Sharing out the kinetic energy in HeH₄⁵⁺ as a centred square

Nucleus 1 (charge 2) is at (0,0,0); nuclei 2–5 (charge 1) are at height z = 0, 3 from the z axis, at azimuths 0°, 90°, 180° and 270°. They are held fixed. An electron in ℝ³, at distances r₁, …, r₅ from them, has H = −½Δ − 2/r₁ − 1/r₂ − 1/r₃ − 1/r₄ − 1/r₅ in atomic units. How well do fragments of fewer than 5 nuclei bound its ground energy E from below?

Bounds are rounded outwards (lower ones down, upper ones up). Gaps, and the percentages of them closed, come from the printed bounds.

The point group D₄h makes the sites within {2–5} equivalent. The distances are
site | to 1 | to 2 | to 3 | to 4 | to 5
1 | 0 | 3 | 3 | 3 | 3
2 | 3 | 0 | 4.24 | 6 | 4.24

If H is an average of Hamiltonians with charges on fewer sites, E is at least the average of their ground energies, since H's ground state is a trial state for each of these fragments. If each fragment's weight is shared among its images under D₄h, it's enough to match the total charges 2 on {1} and 4 on {2–5}. Single atoms do best with charge 6 each and the weights 1/3 and 2/3, which gives E ≥ −18. For more sites, a search with linear programs picks weights, and charges in steps of 0.5. Pairs are certified in spheroidal coordinates, larger fragments by Birman–Schwinger.

With nearest-neighbour pairs:
−½Δ − 2/r₁ − 4/r₂ (sites 3 apart) ≥ −8.668, weight 1
Its images average to H, so E ≥ −8.668.

With all pairs:
−½Δ − 3/r₁ − 3/r₂ (sites 3 apart) ≥ −5.511, weight 2/3
−½Δ − 3/r₂ − 3/r₄ (sites 6 apart) ≥ −5.001, weight 1/3
The charges add up: (2/3)(3) = 2 on {1}; (2/3)(3) + (1/3)(6) = 4 on {2–5}. So E ≥ −(2/3)(5.511) − (1/3)(5.001) ≥ −5.341.

With triples:
−½Δ − 2/r₁ − 2/r₂ − 2/r₄ (sites 3, 3, 6 apart) ≥ −3.352, weight 1
Its images average to H, so E ≥ −3.352.

With quadruples allowed, the search finds nothing better than −3.352.

All 5 nuclei together, with 20 Sturmian shells each, give −3.343 ≤ E ≤ −3.321 in 3.2 s. Gaps are measured from −3.321.
fragments | site sets tried | lower | gap/(−E) | previous gap closed | added time
atoms | 2 | −18 | 442% | – | –
nearest-neighbour pairs | 1 | −8.668 | 161% | 64% | 0.2 s
all pairs | 3 | −5.341 | 61% | 62% | 0.2 s
triples | 3 | −3.352 | 0.93% | 98% | 2.8 s
quadruples | 2 | −3.352 | 0.93% | 0% | 4.2 s
About 37% of the last gap is slack in the fragments' own floors, judging by uncertified energies.

By weight, the chosen pairs are 4.00 apart, against 4.10 over all 10 pairs. Searching again without one pair and its equivalents takes −5.341 to −8.334 for {1,2} and −5.411 for {2,4}. The pair bound lets each fragment choose its own state, with these uncertified moments:
state | ⟨−½Δ⟩ | ⟨1/r⟩ at 1 | ⟨1/r⟩ at 2–5
{1,2}, charges 3, 3 | 4.44 | 1.66 | 1.66
{2,4}, charges 3, 3 | 4.50 | – | 1.58
all 5 | 2.0 | 2.00 | 0.334
On average they pay 4.46 of kinetic energy for 9.80 of attraction, where the real state pays 2.0 for 5.3.

The nuclei repel by at least 3.942, so the −5.341 from all pairs, unlike the atoms' bound, puts this geometry above −2, the energy of He⁺ and 4 distant bare nuclei.